Critical couplings of the tail 1/r⁶ with interior 2 − r, from Birman–Schwinger traces

In the continuum in three dimensions, H = −∇² − g v(r) (ħ = 1, mass ½), with v(r) = 2 − r for r < 1 and v(r) = 1/r⁶ beyond. Bound states with ℓ = 0 appear at couplings g₁ < g₂ < …. Bound the first two from the sums Tₙ = Σⱼ gⱼ⁻ⁿ, then repeat for ℓ = 1 and for ℓ = 2.

Bounds are rounded outwards (lower ones down, upper ones up). Percentages come from the printed numbers.

At zero energy and r < 1 the radial function is f, with f″ + 2f′/r = −g v f and f(0) = 1, and for r > 1 the decaying radial function is h/r, with h″ = −g v h and h(∞) = 1. They match when the Jost function D(g) = f h + (f′h − f h′), at r = 1, vanishes. In f = Σ(−g)ⁿfₙ and h = Σ(−g)ⁿhₙ, each order multiplies by v and then turns r^p into r^(p+2)/((p + 2)(p + 3)) inside, and r^(−p) into r^(2−p)/((p − 2)(p − 1)) outside. With D = Σ(−g)ⁿdₙ:

f₁ = r²/3 − r³/12 and h₁ = 1/(20r⁴), so at r = 1, f₁ = 1/4, f₁′ = 5/12, h₁′ = −1/5
d₁ = 2/3 + 1/4 = 11/12 ≈ 0.9166667
f₂ = r⁴/30 − r⁵/60 + r⁶/504 and h₂ = 1/(1440r⁸), so at r = 1, f₂ = 47/2520, f₂′ = 13/210, h₂′ = −1/180
d₂ = 29/360 + 1/12 + 1/160 = 49/288 ≈ 0.1701389
f₃ = r⁶/630 − r⁷/840 + 13r⁸/45360 − r⁹/45360 and h₃ = 1/(224640r¹²), so at r = 1, f₃ = 1/1512, f₃′ = 149/45360, h₃′ = −1/18720
d₃ = 179/45360 + 391/50400 + 1/540 + 1/17280 = 24701/1814400 ≈ 0.01361387
d₄ ≈ 0.0006097928, d₅ ≈ 0.00001749403

Decimals are shown rounded, and later steps use unrounded values. D is the determinant Π(1 − g/gⱼ) of a positive kernel, so T₁ = d₁, T₂ = d₁T₁ − 2d₂, and so on by Newton's identities:

T₂ = 121/144 − 49/144 = 1/2 = 0.5
T₃ = 11/24 − 539/3456 + 24701/604800 = 961/2800 ≈ 0.3432143
T₄ = 10571/33600 − 49/576 + 271711/21772800 − 1518877/622702080 = 15540559/64864800 ≈ 0.2395839
T₅ ≈ 0.1675599

Positivity means Tₙ^(−1/n) < g₁ < Tₙ₋₁/Tₙ. By Bonferroni's inequalities, the first zero of D cut off at order n is a lower bound for odd n and an upper one for even n. A validated node count gives 1.42945183 < g₁ < 1.42945184, and brackets give each printed bound's relative error, from the middle of that interval.

n | Tₙ^(−1/n) | Tₙ₋₁/Tₙ | zero at order n
1 | 1.09 (24%) | none | 1.09 (24%)
2 | 1.414 (1.1%) | 1.84 (29%) | 1.520 (6.3%)
3 | 1.4282 (0.088%) | 1.457 (1.9%) | 1.4246 (0.34%)
4 | 1.42934 (0.0078%) | 1.4326 (0.22%) | 1.42966 (0.015%)
5 | 1.429440 (0.00083%) | 1.42985 (0.028%) | 1.4294460 (0.00041%)

Four traces also define a 2×2 Ritz problem, (T₁ − gT₂)(T₃ − gT₄) = (T₂ − gT₃)², or g² − 24.05522g + 32.37319 = 0. Its roots G₁ ≈ 1.430903 and G₂ ≈ 22.624 give g₁ ≤ 1.4310, 2.0 times closer than T₃/T₄, and g₂ ≤ 22.7. Taking G₂⁻⁴ ≈ 3.82×10⁻⁶ out of T₄ raises that trace's bound from 1.429340 to g₁ ≥ 1.429345, which removes 4.5% of its error. Taking G₁⁻² ≈ 0.48840 out of T₂ gives g₂ ≥ 9.2, which is 15% below the node count's g₂ ≈ 10.821.

For ℓ = 1, the divisors are (p + 2)(p + 5) and (p − 2)(p + 1), and D = f h + (f′h − f h′)/3:
f₁ = r²/5 − r³/18 and h₁ = 1/(28r⁴), so at r = 1, f₁ = 13/90, f₁′ = 7/30, h₁′ = −1/7
d₁ = 2/9 + 1/12 = 11/36 ≈ 0.3055556
f₂ = r⁴/70 − 7r⁵/900 + r⁶/972 and h₂ = 1/(2464r⁸), so at r = 1, f₂ = 641/85050, f₂′ = 277/11340, h₂′ = −1/308
d₂ = 127/8100 + 2/135 + 1/672 = 14507/453600 ≈ 0.03198192
f₃ = r⁶/1890 − 47r⁷/110250 + 239r⁸/2138400 − r⁹/104976 and h₃ = 1/(443520r¹²), so at r = 1, f₃ ≈ 0.000205036, f₃′ = 112139/112266000, h₃′ = −1/36960
d₃ = 138367/257191200 + 13129/14288400 + 41/166320 + 1/88704 ≈ 0.001714636
d₄ ≈ 0.00005622723
T₂ = 121/1296 − 14507/226800 = 1667/56700 ≈ 0.02940035
T₃ = 18337/2041200 − 159577/16329600 + 2771933/538876800 = 117343/26943840 ≈ 0.004355096
T₄ ≈ 0.0013307237 − 0.0009402798 + 0.0005239166 − 0.0002249089 ≈ 0.0006894516
Then g² − 63.39818g + 357.8276 = 0, so 6.171 ≤ g₁ ≤ 6.263 and, from T₂, 16.0 ≤ g₂ ≤ 57.2.

For ℓ = 2, the divisors are (p + 2)(p + 7) and (p − 2)(p + 3), and D = f h + (f′h − f h′)/5:
f₁ = r²/7 − r³/24 and h₁ = 1/(36r⁴), so at r = 1, f₁ = 17/168, f₁′ = 9/56, h₁′ = −1/9
d₁ = 2/15 + 1/20 = 11/60 ≈ 0.1833333
f₂ = r⁴/126 − 19r⁵/4200 + r⁶/1584 and h₂ = 1/(3744r⁸), so at r = 1, f₂ = 1121/277200, f₂′ = 179/13860, h₂′ = −1/468
d₂ = 167/25200 + 1/168 + 1/1440 = 223/16800 ≈ 0.01327381
f₃ = r⁶/4158 − 107r⁷/529200 + 401r⁸/7207200 − r⁹/199584 and h₃ = 1/(763776r¹²), so at r = 1, f₃ = 20191/227026800, f₃′ = 1321/3088800, h₃′ = −1/63648
d₃ = 30469/174636000 + 13669/49896000 + 31/393120 + 1/224640 = 536519/1009008000 ≈ 0.0005317292
d₄ ≈ 0.00001368328
T₂ = 121/3600 − 223/8400 = 89/12600 ≈ 0.007063492
T₃ = 979/756000 − 2453/1008000 + 536519/336336000 = 345557/756756000 ≈ 0.0004566293
T₄ ≈ 0.000083715381 − 0.000093759448 + 0.000097483684 − 0.000054733130 ≈ 0.00003270649
Then g² − 123.0826g + 1502.443 = 0, so 13.224 ≤ g₁ ≤ 13.75 and, from T₃, 24.1 ≤ g₂ ≤ 109.4.

In these two cases node counts give g₁ ≈ 6.1838 and 13.314, and g₂ ≈ 20.925 and 33.552, so g₂/g₁ goes from 7.57 to 3.38 and 2.52. Bargmann's 1/T₁ now falls short of g₁ by 47% and 59%, and T₂^(−1/2) by 5.7% and 11%. These intervals don't order the second ℓ = 0 level and the first ℓ = 2 level, which the node count puts at g ≈ 10.821 and 13.314.